Weighted clusters for the spin-1 Heisenberg model on the columnar dimer square lattice, J = (−0.4, 0.8, 1)

Spins 1 sit on the infinite columnar dimer square lattice. Its 2D cell has two sites (A1, A2), and A2(−1,0) is A2 shifted by (−1,0) cells. Each cell's four bonds form three symmetry classes:
class 1, J₁ = −0.4: A1–A2 (making dimers)
class 2, J₂ = 0.8: A1–A2(−1,0) (making dimers)
class 3, J₃ = 1: A1–A1(0,1), A2–A2(0,1) (making chains)
H = Σ J Sᵢ·Sⱼ counts each bond once, with ħ = 1. Bound the ground-state energy per site, e.

Bounds are rounded outwards (lower ones down, upper ones up). Gaps and percentages come from the printed numbers.

Let c₁, c₂, c₃ be the means of ⟨S·S⟩ over each class. Then e = −0.2 c₁ + 0.4 c₂ + c₃. Adding angular momenta shows −c₁ ≥ −1 on a bond, 2c₃ ≥ −3 on a two-arm star (A1, A1(0,1), A1(0,−1)) and c₂ + 2c₃ ≥ −4 on a three-arm star (A1, A1(0,1), A1(0,−1), A2(−1,0)). Multiplying by 0.2, 0.1 and 0.4 and summing gives e ≥ −2.1000.

Any state bounds e from above. These repeat a unit along the given cell vectors, perhaps with commuting or disjoint gates on top, so that interval arithmetic can evaluate them on the infinite lattice.
optimized unit | repeated by | e ≤
four unentangled spins | (1,1) (0,2) | −1.6 + 10⁻⁶
four spins with 8 commuting gates exp(−iθSᶻSᶻ), one a bond, in local axes | (1,1) (0,2) | −1.8238
one 10-site and one 6-site cluster | (2,−2) (1,3) | −1.8116
one 10-site and one 6-site cluster joined by two 3-site and two 2-site gates | (2,−2) (1,3) | −1.8648

For Anderson's cluster bound, spread one cell's total couplings, −0.4 for c₁, 0.8 for c₂ and 2 for c₃, over the matching terms in a cluster, to make an operator W. Averaged over its symmetry copies, ⟨W⟩ = 2e in the ground state, so e ≥ λ/2 for its lowest eigenvalue λ. The weights can be tuned, and other terms added with weights that cancel over equivalent places, since neither changes that average. These are five of 34 clusters tried with tuned weights, each the best trade-off of bound and simplicity in its size range, except IV, picked as a weaker contrast:
I, A1 with three of its four neighbours and two further sites: A1, A2(−1,0), A1(0,1), A1(0,−1), A2(0,1), A2(0,−1)
II, A1 with its four neighbours and two further sites: A1, A2(−1,0), A2, A1(0,1), A1(0,−1), A2(0,1), A2(0,−1)
III, a class-1 bond with its six neighbours: A1, A2, A1(1,0), A2(−1,0), A1(0,1), A1(0,−1), A2(0,1), A2(0,−1)
IV, a class-2 bond with its six neighbours: A1, A2(−1,0), A2, A1(−1,0), A1(0,1), A1(0,−1), A2(−1,1), A2(−1,−1)
V, A1 with its four neighbours and five further sites: A1, A2(−1,0), A2, A1(1,0), A1(0,1), A1(0,−1), A2(−1,1), A2(−1,−1), A2(0,1), A2(0,−1)

The table has certified lower bounds on e, with the number of free weights in brackets. The gap is from a row's best bound to the best trial state's energy, relative to that energy's magnitude, 1.8648.
cluster | sites | bonds by class | equal weights | tuned weights | added pair terms | added four-site terms | gap | seconds
I | 6 | 2+1+2 | −2.0489 | none free | −2.0489 (2) | none free | 9.9% | <0.1
II | 7 | 3+1+4 | −2.1002 | −2.0192 (2) | −1.9934 (8) | −1.9931 (16) | 6.9% | 0.4
III | 8 | 3+2+4 | −2.0180 | −1.9766 (1) | −1.9760 (2) | none free | 6.0% | 0.5
IV | 8 | 2+3+4 | −2.0648 | −2.0243 (1) | −2.0243 (2) | none free | 8.6% | 0.4
V | 10 | 3+4+6 | −2.0308 | −1.9730 (5) | −1.9705 (28) | not run | 5.7% | 26
On V, tuned weights close 35% of the gap from −2.0308 and added pair terms 1.5%. The 7 sites of II beat the 8 of IV by 0.0312.

Number the sites of III from 1 to 8. Each row's terms share its weight evenly.
for | terms | equal weight | mean in a ground state of that W | tuned weight
c₁ | 1–2 | −2/15 | 0.653 | −0.65
c₁ | 5–7, 6–8 | −4/15 | 0.867 | 0.25
c₂ | 1–4, 2–3 | 0.8 | −1.264 | 0.8
c₃ | 1–5, 1–6, 2–7, 2–8 | 2 | −1.353 | 2
Equal weights let c₁ be 0.653 on 1–2 but 0.867 on the equivalent 5–7. Tuning gives these two terms the weights −0.65 and 0.13, and both means become 0.752 in a mixture of the tuned W's lowest states. For total Sᶻ = 2, 3, 4, 5, 6, W's lowest levels are −3.9532, −3.9532, −3.9532, −2.6638, −1.1889, and no other sector goes below the least of them. With these rounded weights, interval Cholesky factorization proves W ≥ −3.9532, so e ≥ −1.9766.

That optimum still tells apart operators that the lattice makes equivalent. Added terms equalize the set below.
added terms | mean beforehand | weight
(S·S)² on 1–2 | 1.034 | 0.111
(S·S)² on 5–7, 6–8 | 1.021 | −0.111
The four earlier weights are now −0.643, 0.243, 0.8, 2. With this rounding, W ≥ −3.9520, so e ≥ −1.9760, a gain of 0.0006.

The best lower bound is the table's entry for V with added pair terms, whose certificate isn't printed. So −1.9705 ≤ e ≤ −1.8648, which is 0.2648 to 0.3705 below the unentangled state's −1.6. Quantum Monte Carlo on 960 sites at temperature 1/20 gives an uncertified −1.8816 ± 0.0004, 84% of the way from the lower bound to the upper.
uncertified mean | optimum of cluster V | best trial state | difference × coefficient in e
c₁ | 0.7553 | 0.7592 | −0.0008
c₂ | −1.2347 | −1.1798 | 0.0220
c₃ | −1.3255 | −1.2411 | 0.0844
The last column adds up to 0.1056, which differs from cluster V's gap of 0.1057 owing to rounding.

Retuning cluster III, without added terms, at other values of J₁ gives these bounds, beside its uncertified means:
J₁ | e ≥ | c₁ | c₂ | c₃
−1 | −2.2301 | 0.90 | −1.20 | −1.30
−0.8 | −2.1413 | 0.87 | −1.21 | −1.31
−0.6 | −2.0561 | 0.83 | −1.21 | −1.32
−0.2 | −1.9084 | 0.59 | −1.23 | −1.36
0 | −1.8712 | −0.0001 | −1.24 | −1.38
0.4 | −2.0272 | −1.06 | −1.21 | −1.33
Used as a trial state at another J₁, the original ground state has energy e + (0.5 c₁)(J₁ + 0.4), which can't be below that row's bound. Since e ≤ −1.8648, J₁ = 0 gives c₁ ≥ (−1.8712 + 1.8648)/0.2 ≥ −0.032.